Handy–Bessis bounds for the double well x¹⁰ + 2x⁸ − 8x⁴

A particle on the whole line has H = p² + V, with V = x¹⁰ + 2x⁸ − 8x⁴ and ħ = 2m = 1. V has local minima of −5.14 at x ≈ ±1.04; a local maximum of 0 at x = 0. Bound the lowest level, E₀.

Bounds, including derived ones, are rounded outwards (lower ones down, upper ones up). Widths come from the printed numbers.

The lowest state has no node, so μₜ = ∫xᵗψ dx are the moments of a positive measure. For a test function h, (H − E)h = R with
  R = −h″ + (x¹⁰ + 2x⁸ − 8x⁴ − E)h.
At E = E₀, ∫Rψ dx = 0. Taking h = xᵗ for even t gives
  μₜ₊₁₀ + 2μₜ₊₈ − 8μₜ₊₄ − Eμₜ − t(t − 1)μₜ₋₂ = 0
With μ₀ = 1, in terms of E, μ₂, μ₄, μ₆ and μ₈,
  μ₁₀ = E + 8μ₄ − 2μ₈
  μ₁₂ = 2 − 2E + Eμ₂ − 16μ₄ + 8μ₆ + 4μ₈
  μ₁₄ = −4 + 4E + 12μ₂ − 2Eμ₂ + 32μ₄ + Eμ₄ − 16μ₆
  μ₁₆ = 8 − 24μ₂ + 4Eμ₂ + 30μ₄ − 2Eμ₄ + 32μ₆ + Eμ₆ − 16μ₈
  μ₁₈ = −16E + 48μ₂ − 188μ₄ + 4Eμ₄ + 56μ₆ − 2Eμ₆ + 64μ₈ + Eμ₈

Their Hankel matrix must be positive. For instance,
  μ₆μ₁₀ − μ₈² = Eμ₆ + 8μ₄μ₆ − 2μ₆μ₈ − μ₈² ≥ 0
  μ₈μ₁₂ − μ₁₀² = −E² − 16Eμ₄ + 2μ₈ + 2Eμ₈ + Eμ₂μ₈ − 64μ₄² + 16μ₄μ₈ + 8μ₆μ₈ ≥ 0
Where that fails, some h has R > 0, which the integral above forbids at E₀. At E = −2,
  h = x⁶ − 5x⁴ + 4x² + 7
  h″ = 30x⁴ − 60x² + 8
  R = x¹⁶ − 3x¹⁴ − 6x¹² + 7x¹⁰ + 54x⁸ − 30x⁶ − 96x⁴ + 68x² + 6
R is positive, with minimum 0.59 at x ≈ ±1.03. As h > 0 too, the local energy E + R/h exceeds E, and E₀ > −2 (Barta).
At E = 2,
  h = x⁶ − 20x⁴ + 130x² − 160
  h″ = 30x⁴ − 240x² + 260
  R = x¹⁶ − 18x¹⁴ + 90x¹² + 92x¹⁰ − 160x⁸ − 1042x⁶ + 1290x⁴ − 20x² + 60
R is positive, with minimum 42 at x ≈ ±1.25. Here h changes sign at x ≈ ±1.26. Kept only where h < 0, so that hR < 0, the test function is a trial state of energy below E, so E₀ < 2.
The table has the best bounds found as more moments are used, each with an exactly checked h. Diagonalization guides the search for E. The interval's width is relative to the first excitation energy, E₁ − E₀ ≈ 2.15.

moments up to | largest parity block | E₀ | width | seconds
x¹⁰ | 3 | ≥ −5.2 | — | 0.02
x¹² | 4 | ≥ −5.2 | — | 0.02
x¹⁴ | 4 | ≥ −4.7 | — | 0.02
x¹⁶ | 5 | [−1.4, 1.5] | 1.3 | 0.02
x²⁰ | 6 | [−0.7, 0.19] | 0.41 | 0.02
x²⁴ | 7 | [−0.083, 0.14] | 0.10 | 0.03
x²⁸ | 8 | [−0.078, −0.027] | 0.024 | 0.04
x³² | 9 | [−0.0378, −0.027] | 0.0050 | 0.05
x⁴⁰ | 11 | [−0.03620, −0.03582] | 1.8×10⁻⁴ | 0.08

Any positive factor may multiply both the measure and the test function, which changes the recursion. With moments up to x²⁴, and factors scaled to the diagonalized state's size:

factor | E₀ | width
exp(−0.2x²) | [−0.11, 0.09] | 0.093
exp(−0.6x²) | [−0.18, 0.05] | 0.11
exp(−1.6x²) | [−0.12, 0.06] | 0.084
exp(−0.15x⁴) | [−0.10, 0.006] | 0.049
exp(−0.4x⁴) | [−0.066, −0.028] | 0.018
exp(−x⁴) | [−0.054, −0.0331] | 0.0097

With the factor exp(−x⁴),
  R = −h″ + 8x³h′ + (x¹⁰ + 2x⁸ − 16x⁶ − 8x⁴ + 12x² − E)h
  μₜ₊₁₀ + 2μₜ₊₈ − 16μₜ₊₆ − 8μₜ₊₄ + 4(2t + 3)μₜ₊₂ − Eμₜ − t(t − 1)μₜ₋₂ = 0
At E = −0.07,
  h = x⁸ − 0.6x⁶ + 2.9x⁴ + 0.07x² + 2.87
  h′ = 8x⁷ − 3.6x⁵ + 11.6x³ + 0.14x
  h″ = 56x⁶ − 18x⁴ + 34.8x² + 0.14
  R = x¹⁸ + 1.4x¹⁶ − 14.3x¹⁴ + 7.47x¹² + 37.41x¹⁰ − 54.51x⁸ + 25.078x⁶ − 2.797x⁴ − 0.3551x² + 0.0609
R is positive, with minimum 0.0026 at x ≈ ±0.423. Also h > 0, so E₀ > −0.07.
At E = 0.03,
  h = x¹² − 3x¹⁰ − 2x⁸ + 2x⁶ − 16.5x⁴ + 0.2x² − 16.74
  h′ = 12x¹¹ − 30x⁹ − 16x⁷ + 12x⁵ − 66x³ + 0.4x
  h″ = 132x¹⁰ − 270x⁸ − 112x⁶ + 60x⁴ − 198x² + 0.4
  R = x²² − x²⁰ − 24x¹⁸ + 38x¹⁶ + 151.5x¹⁴ − 324.83x¹² − 52.25x¹⁰ + 485.38x⁸ − 347.82x⁶ + 80.015x⁴ − 2.886x² + 0.1022
R is positive, with minimum 0.074 at x ≈ ±0.144. Here h changes sign at x ≈ ±1.93, so E₀ < 0.03.

moments up to | E₀ with this factor | width | seconds
x¹⁰ | ≥ −94.5 | — | 0.02
x¹² | [−56.0, 2.7] | 27 | 0.02
x¹⁴ | [−10.3, 2.7] | 6.0 | 0.02
x¹⁶ | [−1.3, 0.7] | 0.93 | 0.02
x²⁰ | [−0.054, 0.12] | 0.081 | 0.03
x²⁴ | [−0.054, −0.0331] | 0.0097 | 0.03
x²⁸ | [−0.0377, −0.03561] | 9.7×10⁻⁴ | 0.04
x³² | [−0.036133, −0.03596] | 8.0×10⁻⁵ | 0.05
x⁴⁰ | [−0.0361178, −0.03611606] | 8.1×10⁻⁷ | 0.08

E₀ is concave in the coefficient of x⁴ in V, with slope ⟨x⁴⟩. The same method gives E₀ ≥ −0.1045546 at −8.2 and E₀ ≥ 0.0299312 at −7.8. The chords to E₀ ≤ −0.03611606 at −8 put ⟨x⁴⟩ in [0.330, 0.343], and diagonalization gives 0.336.

Perturbation theory about the oscillator 10.24x², whose lowest state is exp(−1.6x²), multiplies that state by 1 + h₁ + h₂ + …, with
  h₁ = (992921493x² + 200122800x⁴ − 97664000x⁶ − 66969600x⁸ − 15728640x¹⁰)/1006632960
Its partial sums, of the terms as rounded, compare with the best bounds on E₀ as follows.

order | energy term | sum | (sum − nearer bound)/(E₁ − E₀)
0 and 1 | ≈ 1.227 | 1.227 | 0.59
2 | ≈ −0.820 | 0.407 | 0.21
3 | ≈ 5.351 | 5.758 | 2.7
4 | ≈ −499.000 | −493.242 | −230

Let E* be the lowest level for odd states. With test functions x exp(−x⁴) h,
  R = −h″ + (8x³ − 2x⁻¹)h′ + (x¹⁰ + 2x⁸ − 16x⁶ − 8x⁴ + 20x² − E)h
  μₜ₊₁₀ + 2μₜ₊₈ − 16μₜ₊₆ − 8μₜ₊₄ + 4(2t + 5)μₜ₊₂ − Eμₜ − t(t + 1)μₜ₋₂ = 0
  μ₁₀ = E − 20μ₂ + 8μ₄ + 16μ₆ − 2μ₈
  μ₁₂ = 6 − 2E + 40μ₂ + Eμ₂ − 52μ₄ − 24μ₆ + 20μ₈
  μ₁₄ = −12 + 20E − 380μ₂ − 2Eμ₂ + 232μ₄ + Eμ₄ + 252μ₆ − 64μ₈
At E = 2,
  h = x⁸ − 1.3x⁶ + 5x⁴ − 1.85x² + 5.47
  h′ = 8x⁷ − 7.8x⁵ + 20x³ − 3.7x
  h″ = 56x⁶ − 39x⁴ + 60x² − 3.7
  R = x¹⁸ + 0.7x¹⁶ − 13.6x¹⁴ + 20.95x¹² + 16.17x¹⁰ − 89.86x⁸ + 117.88x⁶ − 65.76x⁴ + 13.1x² + 0.16
R is positive, with minimum 0.039 at x ≈ ±0.776. Also h > 0, so E* > 2.
At E = 2.3,
  h = x¹⁰ − 4.8x⁸ + 6x⁶ − 10x⁴ + 3.3x² − 9.03
  h′ = 10x⁹ − 38.4x⁷ + 36x⁵ − 40x³ + 6.6x
  h″ = 90x⁸ − 268.8x⁶ + 180x⁴ − 120x² + 6.6
  R = x²⁰ − 2.8x¹⁸ − 19.6x¹⁶ + 70.8x¹⁴ + 25.7x¹² − 295.93x¹⁰ + 318.18x⁸ − 70.12x⁶ − 37.96x⁴ + 11.81x² + 0.969
R is positive, with minimum 0.12 at x ≈ ±0.719. Here h changes sign at x ≈ ±1.98, so E* < 2.3.
Moments up to x⁴⁰ put E* in [2.1115157, 2.1115177], and E* − E₀ in [2.14763176, 2.14763550].